Exactly solvable pieces for the spin-3/2 Heisenberg model on the staggered dimer square lattice, J = (1, 1/3, 3/4)

Spins 3/2 sit on the infinite staggered dimer square lattice. Its 2D cell has two sites (A1, A2), and A2(−1,1) is A2 shifted by (−1,1) cells. Each cell's four bonds form three symmetry classes:
class 1, J₁ = 1: A1–A2 (making dimers)
class 2, J₂ = 1/3: A1–A2(−1,1) (making dimers)
class 3, J₃ = 3/4: A1–A2(−1,0), A1–A2(0,1) (making chains)
H = Σ J Sᵢ·Sⱼ counts each bond once, with ħ = 1. Bound the ground-state energy per site, e.

Decimal bounds are rounded outwards (lower ones down, upper ones up). Gaps and percentages come from the printed numbers.

Let cₖ be the mean of ⟨S·S⟩ over class k. The classes have 1/2, 1/2 and 1 bonds per site, so e = (1/2)c₁ + (1/6)c₂ + (3/4)c₃. An operator inequality on a small piece, averaged over its symmetry copies, constrains c₁, c₂ and c₃ in any state. Minimizing e under such constraints gives a lower bound. A piece's sites are numbered as listed, and a sum of spins shares its letter with its quantum number.

Single bonds allow −15/4 ≤ c₁, c₂, c₃ ≤ 9/4, so e ≥ −85/16, with the optimum c = (−15/4, −15/4, −15/4).

Stars.
(a) On the two-arm star {A1, A2, A2(−1,1)}, K = S₂+S₃ and T = S₁+K give S₁·K = (1/2)T(T+1) − (1/2)K(K+1) − 15/8, with minimum −6 at (K, T) = (3, 3/2) (next −9/2 at (2, 1/2), then −7/2 at (3, 5/2)). Its bonds 1–2 (class 1) and 1–3 (class 2) give c₁ + c₂ ≥ −6, which the last optimum's −15/2 violates.
(b) On the three-arm star {A1, A2, A2(−1,0), A2(0,1)}, K = S₂+S₃+S₄ and T = S₁+K give S₁·K = (1/2)T(T+1) − (1/2)K(K+1) − 15/8, with minimum −33/4 at (K, T) = (9/2, 3) (next −27/4 at (7/2, 2), then −21/4 at (5/2, 1)). Its bonds 1–2 (class 1) and 1–3, 1–4 (class 3) give c₁ + 2c₃ ≥ −33/4, which the last optimum's −45/4 violates.
(c) The three-arm star {A1, A2, A2(−1,0), A2(−1,1)} has the levels of (b). Its bonds 1–2 (class 1), 1–4 (class 2) and 1–3 (class 3) give c₁ + c₂ + c₃ ≥ −33/4, which the last optimum's −45/4 violates.
By (a), (b) and (c), e = (1/12)(c₁ + c₂) + (1/3)(c₁ + 2c₃) + (1/12)(c₁ + c₂ + c₃) ≥ −1/2 − 11/4 − 11/16 = −63/16, now at c = (−15/4, −9/4, −9/4).

Complete multipartite pieces.
(d) On the square {A1, A1(1,0), A2, A2(0,1)} (opposite corners first), K = S₁+S₂, L = S₃+S₄ and T = K+L give K·L = (1/2)T(T+1) − (1/2)L(L+1) − (1/2)K(K+1), with minimum −12 at (K, L, T) = (3, 3, 0) (next −11 at (3, 3, 1)). Its bonds 1–3 (class 1), 2–4 (class 2) and 1–4, 2–3 (class 3) give c₁ + c₂ + 2c₃ ≥ −12, which the last optimum's −21/2 satisfies.
They gain nothing, as c = (−15/4, −9/4, −9/4) still satisfies the one inequality kept for these pieces.

Trial states give upper bounds.
Put A2 down and A1 up in every cell. Then 1 of 1, 1 of 1 and 2 of 2 bonds are antiparallel, so c = (−9/4, −9/4, −9/4) and e ≤ −51/16 = −3.1875.
On each antiparallel bond of class 1 or 3, with i up and j down, now apply exp(−2iθ SˣᵢSʸⱼ), and write s = sin θ, u = cos θ. These gates commute, and a partner of spin S shortens a site's mean spin by u^(2S). Summing 2S over a site's partners gives m = 9. With g = uᵐ⁻¹, a gated bond's ⟨S·S⟩ is multiplied by gᵢgⱼ + s(gᵢ + gⱼ), and any other's by u^(2S) for each partner that its ends don't share:
  c₁ = −(9/4)u¹⁶ − (9/2)su⁸
  c₂ = −(9/4)u¹⁸
  c₃ = −(9/4)u¹⁶ − (9/2)su⁸
At s = 0.1, c ≈ (−2.50844, −2.05541, −2.50844) and e ≤ −3.4781.

Each row keeps the pieces above it, except in the last column. Gaps run from the exact fractions above to the −3.4781 of the gated state, relative to its magnitude.
pieces added | inequalities kept for these pieces (the strongest for each left side) | e ≥ | gap | e ≥ from these and single bonds
single bonds | 6 | −5.3125 | 53% | −5.3125
stars | 8 | −3.9375 | 13% | −3.9375
complete multipartite pieces | 1 | −3.9375 | 13% | −4.8125
The last column also rests on:
  for complete multipartite pieces, e = (1/3)c₁ + (5/12)c₃ + (1/6)(c₁ + c₂ + 2c₃) ≥ −5/4 − 25/16 − 2 = −77/16
Of the inequalities kept in all rows together, five aren't printed above, as no bound in the table needs them.

So −3.9375 ≤ e ≤ −3.4781. The gated state leaves slack 1.4362 in (a), 0.7247 in (b) and 1.1777 in (c). Multiplied by 1/12, 1/3 and 1/12, that is 26%, 53% and 21% of the gap of 0.4594. With e ≤ −3.4781, the inequalities above force c₁ ≤ −0.081; c₂ ≤ 0.507; c₃ ≤ −1.637.

Varying J₃ alone also uses:
  2c₃ ≥ −6, from equal weights on the two-arm star {A1, A2(−1,0), A2(0,1)}
  c₁ + c₂ + 2c₃ ≥ −21/2, from equal weights on the four-arm star {A1, A2, A2(−1,0), A2(0,1), A2(−1,1)}
The bound is then a broken line:
J₃ | optimal c | e ≥
0 to 1 | (−15/4, −9/4, −9/4) | −9/4 − (9/4)J₃
1 to 2 | (−9/4, −9/4, −3) | −3/2 − 3J₃